Bounds on the magnetization of the Kondo lattice model on the dimerized zigzag ladder at n = 2/3

Spin-½ electrons move on an infinite one-dimensional lattice with sites A and B in each cell. Each site i also has a localized spin ½, labelled i′. Each cell's bonds, with the far end's cell offset in brackets, are of three types:
  α (strong): A–B, with t = 1
  β (weak): B–A(1), with t = 0.3
  γ (second neighbours): A–A(1), B–B(1), with t = 0.25
Each site has four bonds.

  H = −Σ_bonds t T_ij + Σ_sites J_K S_i·S_i′,

with T_ij = Σ_σ (c†_iσ c_jσ + h.c.), n_i = n_i↑ + n_i↓ and S_i the spin at i. Here J_K = 1. There are n = 2/3 electrons per site, or 4/3 per cell. Let m be twice the total Sᶻ per site, and e(m) the lowest energy per site at that m. How large can m be in a ground state, with and without a field term −b m?

Bounds are rounded outwards (lower ones down, upper ones up), the lines' intercepts down and trial values Φ up. Percentages come from the printed numbers, and the percentage of saturation is rounded up.

Lower bounds come from Anderson's argument. In a symmetry-averaged state equivalent terms have equal means, so one cell of H − μ Σ n_i − 2bSᶻ has the same mean as any cluster operator h with the same total coefficient for each type of term. That mean is at least the lowest level of h over all particle numbers. All sites are equivalent. The coefficients are optimized on the sites A0 B0 A1, and then on A0 B0 A1 B1, there with T_ij and S_i·S_j allowed on further pairs, in 0.5 s a point. Sites are named by position, so B1 is site B of cell 1. Upper bounds are from matrix-product states of bond dimension up to 56. The gap between the two is given relative to the energy 0.513 that the lowest trial state gains over uncorrelated sites, filled at random so as to minimize just the on-site terms. These have energy −0.500.

At m = 1/3, with sites numbered from 1 as listed, the coefficients on three sites, at μ = −0.38 and b = 0.03, round to
  h = −T_12 − 0.3 T_23 − 0.5 T_13 + 0.98 S_1·S_1′ + 0.77 S_2·S_2′ + 0.25 S_3·S_3′ + 0.56 n_1 + 0.35 n_2 − 0.15 n_3 − 0.11 Sᶻ_1 − 0.06 Sᶻ_2 + 0.05 Sᶻ_3 − 0.05 Sᶻ_1′ − 0.04 Sᶻ_2′ − 0.03 Sᶻ_3′.
With 0, 1, 2, … electrons the lowest levels are about −0.06, −1.36, −2.031, −2.000, −1.70, −0.52, 1.46. The proved minimum gives e ≥ [−2.0312 − 0.38 × 4/3 + 0.03 × 2/3]/2 ≥ −1.259. A separate certificate, not shown, has less rounded coefficients, and its own minimum over all particle numbers gives −1.258.

At m = 4/3, the coefficients on three sites, at μ = −0.54 and b = 1.56, round to
  h = −T_12 − 0.3 T_23 − 0.5 T_13 + 1.86 S_1·S_1′ + 0.14 S_2·S_2′ + 0.4 n_1 + 0.35 n_2 + 0.33 n_3 − 3.3 Sᶻ_1 − 1.98 Sᶻ_2 − 0.96 Sᶻ_3 − 5.88 Sᶻ_1′ − 0.35 Sᶻ_2′ − 0.01 Sᶻ_3′.
The levels are about −3.12, −5.008, −5.009, −5.004, −4.63, −3.44, −0.96. The proved minimum gives e ≥ [−5.0087 − 0.54 × 4/3 + 1.56 × 8/3]/2 ≥ −0.785. A separate certificate with less rounded coefficients gives −0.784.

The table's other lower bounds, including all those on 4 sites, come from separate certificates that are not shown. Unless stated otherwise, what follows uses the better lower bound in each row. Full polarization is m = 5/3. Each certificate holds at every m, as a line of slope b below e(m).
m | lower bound, 3 sites | lower bound, 4 sites | upper bound | gap | the better bound's line
0 | −1.259 | −1.089 | −1.013 | 15% | −1.089
1/3 | −1.258 | −1.080 | −1.008 | 14% | −1.093 + 0.037m
2/3 | −1.242 | −1.067 | −0.995 | 14% | −1.121 + 0.081m
1 | −1.222 | −0.996 | −0.933 | 12% | −1.375 + 0.379m
4/3 | −0.784 | −0.747 | −0.714 | 6.4% | −2.503 + 1.317m
5/3 | −0.234 | −0.215 | −0.203 | 2.3% | –
At full polarization any large enough b will do, so no line is listed.

Without a field, no line may lie above a trial energy at the ground state's m. Here the state with m = 0 reaches −1.013, so m ≤ (−1.013 + 1.375)/0.379 ≤ 0.96. That is 58% of saturation at most. By convexity and spin reversal e(0) is the minimum, so full polarization costs at least −0.215 + 1.013 = 0.798 and at most −0.203 + 1.089 = 0.886 per site. To beat the state with m = 4/3, saturation needs b ≥ (−0.215 + 0.714)/(1/3) ≥ 1.497.

In a field, m minimizes e − bm. A line a + sm and a trial value Φ of e − bm then require a + (s − b)m ≤ Φ.
  At b = 0.3 the state with m = 1 reaches −1.233, so m ≥ (−1.233 + 1.093)/(0.037 − 0.3) ≥ 0.53 and m ≤ (−1.233 + 2.503)/(1.317 − 0.3) ≤ 1.25.
  At b = 0.5 the state with m = 1 reaches −1.433, so m ≥ (−1.433 + 1.121)/(0.081 − 0.5) ≥ 0.74 and m ≤ (−1.433 + 2.503)/(1.317 − 0.5) ≤ 1.31.
  At b = 0.8 the state with m = 4/3 reaches −1.780, so m ≥ (−1.780 + 1.375)/(0.379 − 0.8) ≥ 0.96 and m ≤ (−1.780 + 2.503)/(1.317 − 0.8) ≤ 1.40.
  At b = 1.1 the state with m = 4/3 reaches −2.180, so m ≥ (−2.180 + 1.375)/(0.379 − 1.1) ≥ 1.11 and m ≤ (−2.180 + 2.503)/(1.317 − 1.1) ≤ 1.49.

Convexity also brackets the field that holds a given m between chords (lower limits under 0.01 are left out):
  m = 1/3: b ≤ (−0.933 + 1.080)/(2/3) ≤ 0.23
  m = 2/3: b ≤ (−0.933 + 1.067)/(1/3) ≤ 0.41
  m = 1: b ≥ (−0.996 + 1.008)/(2/3) ≥ 0.01 and b ≤ (−0.714 + 0.996)/(1/3) ≤ 0.85
  m = 4/3: b ≥ (−0.747 + 0.933)/(1/3) ≥ 0.55 and b ≤ (−0.203 + 0.747)/(1/3) ≤ 1.64